Sobolev-type inequalities for a Coulomb-plus-quartic potential in three dimensions

(a) A particle in three dimensions has H = −∇² + V with V = r⁴ − 4/r (ħ²/2m = 1). E₀ is its lowest energy. Bound E₀ from below by integrals over the classically allowed region.
(b) E₀ is its lowest energy with angular momentum ℓ = 1. The rest is as in (a).
(c) E₀ is its lowest energy with angular momentum ℓ = 2. The rest is as in (a).

Bounds are rounded outwards (lower ones down, upper ones up), and integrals are rounded up. Gaps and percentages come from the rounded numbers as printed.

(a) The ground state has no node, so work among radial states. Here ∇²ψ = ψ″ + 2ψ′/r, with weight r².

On the line, a well −v binds with energy at most κ², where κ^(2p − 1) = Cₚ∫vᵖ, C₁ = 1/2, C₂ = 3/16 and C₃ = 5/36 (Keller's sharp form of Sobolev's inequality). In the variable ln r, H ≥ μ says that the well r²(μ − V) binds with κ ≤ 1/2. V increases, so for μ = V(R) it is enough that Cₚ∫r^(2p − 1)(μ − V)ᵖ dr over (0, R) is at most (1/2)^(2p − 1).

With r = Rs, μ − V = a(1 − s⁴) + b(1/s − 1), where a = R⁴ and b = 4/R. Let Iₚ = ∫r^(2p − 1)(μ − V)ᵖ over (0, R).

I₁ = R²(a/3 + b/2) = R⁶/3 + 2R. At R = 0.49, with each term rounded up, that is at most 0.0047 + 0.98 = 0.9847, within the allowed 1, so E₀ ≥ 0.49⁴ − 4/0.49 > −8.11.

I₂ = R⁴(a²/12 + 11ab/84 + b²/12) = R¹²/12 + 11R⁷/21 + 4R²/3. At R = 0.68, with each term rounded up, that is at most 0.0009 + 0.0353 + 0.6166 = 0.6528, within the allowed 2/3, so E₀ ≥ 0.68⁴ − 4/0.68 > −5.67.

I₃ = R⁶(8a³/315 + 68a²b/1365 + ab²/24 + b³/60) = 8R¹⁸/315 + 272R¹³/1365 + 2R⁸/3 + 16R³/15. At R = 0.58, with each term rounded up, that is at most 0.0001 + 0.0002 + 0.0086 + 0.2082 = 0.2171, within the allowed 9/40, so E₀ ≥ 0.58⁴ − 4/0.58 > −6.79.

Upper bound. The mean energy of any trial state is at least E₀. The state ψ = e^(−ar) has ⟨rⁿ⁺¹⟩/⟨rⁿ⟩ = (n + 3)/(2a), and kinetic energy a². So ⟨H⟩ = a² + 45/(2a⁴) − 4a, which has a minimum near a = 2.48, and a = 5/2 gives E₀ ≤ 25/4 + 72/125 − 10 = −1587/500 < −3.17.

A more flexible state does better. Take ψ = (1 + 5r/2)φ with φ = e^(−7r/2), so that ψ′/φ = −35r/4 − 1. Averaging over the normalized φ², ⟨rⁿ⁺¹⟩/⟨rⁿ⟩ = (n + 3)/7, so ⟨1/r⟩ = 7/2, ⟨r⟩ = 3/7, ⟨r²⟩ = 12/49, ⟨r⁴⟩ = 360/2401, ⟨r⁵⟩ = 360/2401 and ⟨r⁶⟩ = 2880/16807. Then
  norm = ⟨25r²/4 + 5r + 1⟩ = 75/49 + 15/7 + 1 = 229/49
  kinetic = ⟨1225r²/16 + 35r/2 + 1⟩ = 75/4 + 15/2 + 1 = 109/4
  potential = ⟨25r⁶/4 + 5r⁵ + r⁴ − 25r − 20 − 4/r⟩ = 18000/16807 + 1800/2401 + 360/2401 − 75/7 − 20 − 14 = −718393/16807
and E₀ ≤ (109/4 − 718393/16807)/(229/49) < −3.31.

So −5.67 ≤ E₀ ≤ −3.31, a gap of 43% of the kinetic energy (5.49). Numerically (uncertified) E₀ ≈ −3.379. On the same scale the lower bounds −8.11, −5.67 and −6.79 miss it by 86%, 42% and 62%, and the upper bounds −3.17 and −3.31 by 3.8% and 1.3%.

(b) Writing ψ = rYf(r), with Y a spherical harmonic, makes f a radial function in 5 dimensions, with ∇²f = f″ + 4f′/r and weight r⁴.

In the variable ln r, H ≥ μ says that the well r²(μ − V) binds with κ ≤ 3/2. V increases, so for μ = V(R) it is enough that Cₚ∫r^(2p − 1)(μ − V)ᵖ dr over (0, R) is at most (3/2)^(2p − 1).

With r = Rs, μ − V = a(1 − s⁴) + b(1/s − 1), where a = R⁴ and b = 4/R.

I₁ = R²(a/3 + b/2) = R⁶/3 + 2R. At R = 1.1, with each term rounded up, that is at most 0.591 + 2.2 = 2.791, within the allowed 3, so E₀ ≥ 1.1⁴ − 4/1.1 > −2.18.

I₂ = R⁴(a²/12 + 11ab/84 + b²/12) = R¹²/12 + 11R⁷/21 + 4R²/3. At R = 1.45, with each term rounded up, that is at most 7.2 + 7.06 + 2.81 = 17.07, within the allowed 18, so E₀ ≥ 1.45⁴ − 4/1.45 > 1.66.

I₃ = R⁶(8a³/315 + 68a²b/1365 + ab²/24 + b³/60) = 8R¹⁸/315 + 272R¹³/1365 + 2R⁸/3 + 16R³/15. At R = 1.43, with each term rounded up, that is at most 15.88 + 20.84 + 11.66 + 3.12 = 51.5, within the allowed 2187/40, so E₀ ≥ 1.43⁴ − 4/1.43 > 1.38.

Upper bound. The state f = e^(−a²r²/2) has ⟨rⁿ⁺²⟩/⟨rⁿ⟩ = (n + 5)/(2a²) and ⟨r⟩ = 8/(3√π·a), and kinetic energy 5a²/2. So ⟨H⟩ = 5a²/2 + 35/(4a⁴) − 16a/(3√π), which has a minimum near a = 1.51, and a = 3/2 gives E₀ ≤ 45/8 + 140/81 − 8/√π = 4765/648 − 8/√π < 2.84.

So 1.66 ≤ E₀ ≤ 2.84, a gap of 21% of the kinetic energy (5.70). Numerically (uncertified) E₀ ≈ 2.816. On the same scale the lower bounds −2.18, 1.66 and 1.38 miss it by 88%, 20% and 25%, and the upper by 0.42%.

(c) Writing ψ = r²Yf(r), with Y a spherical harmonic, makes f a radial function in 7 dimensions, with ∇²f = f″ + 6f′/r and weight r⁶.

In the variable ln r, H ≥ μ says that the well r²(μ − V) binds with κ ≤ 5/2. V increases, so for μ = V(R) it is enough that Cₚ∫r^(2p − 1)(μ − V)ᵖ dr over (0, R) is at most (5/2)^(2p − 1).

With r = Rs, μ − V = a(1 − s⁴) + b(1/s − 1), where a = R⁴ and b = 4/R.

I₁ = R²(a/3 + b/2) = R⁶/3 + 2R. At R = 1.35, with each term rounded up, that is at most 2.018 + 2.7 = 4.718, within the allowed 5, so E₀ ≥ 1.35⁴ − 4/1.35 > 0.358.

I₂ = R⁴(a²/12 + 11ab/84 + b²/12) = R¹²/12 + 11R⁷/21 + 4R²/3. At R = 1.72, with each term rounded up, that is at most 55.87 + 23.33 + 3.95 = 83.15, within the allowed 250/3, so E₀ ≥ 1.72⁴ − 4/1.72 > 6.426.

I₃ = R⁶(8a³/315 + 68a²b/1365 + ab²/24 + b³/60) = 8R¹⁸/315 + 272R¹³/1365 + 2R⁸/3 + 16R³/15. At R = 1.71, with each term rounded up, that is at most 397 + 213.1 + 48.8 + 5.4 = 664.3, within the allowed 5625/8, so E₀ ≥ 1.71⁴ − 4/1.71 > 6.211.

Upper bound. The state f = e^(−a²r²/2) has ⟨rⁿ⁺²⟩/⟨rⁿ⟩ = (n + 7)/(2a²) and ⟨r⟩ = 16/(5√π·a), and kinetic energy 7a²/2. So ⟨H⟩ = 7a²/2 + 63/(4a⁴) − 64a/(15√π), which has a minimum near a = 1.51, and a = 3/2 gives E₀ ≤ 63/8 + 28/9 − 32/(5√π) < 7.376.

So 6.426 ≤ E₀ ≤ 7.376, a gap of 12% of the kinetic energy (7.90). Numerically (uncertified) E₀ ≈ 7.3538. On the same scale the lower bounds 0.358, 6.426 and 6.211 miss it by 89%, 12% and 14%, and the upper by 0.28%.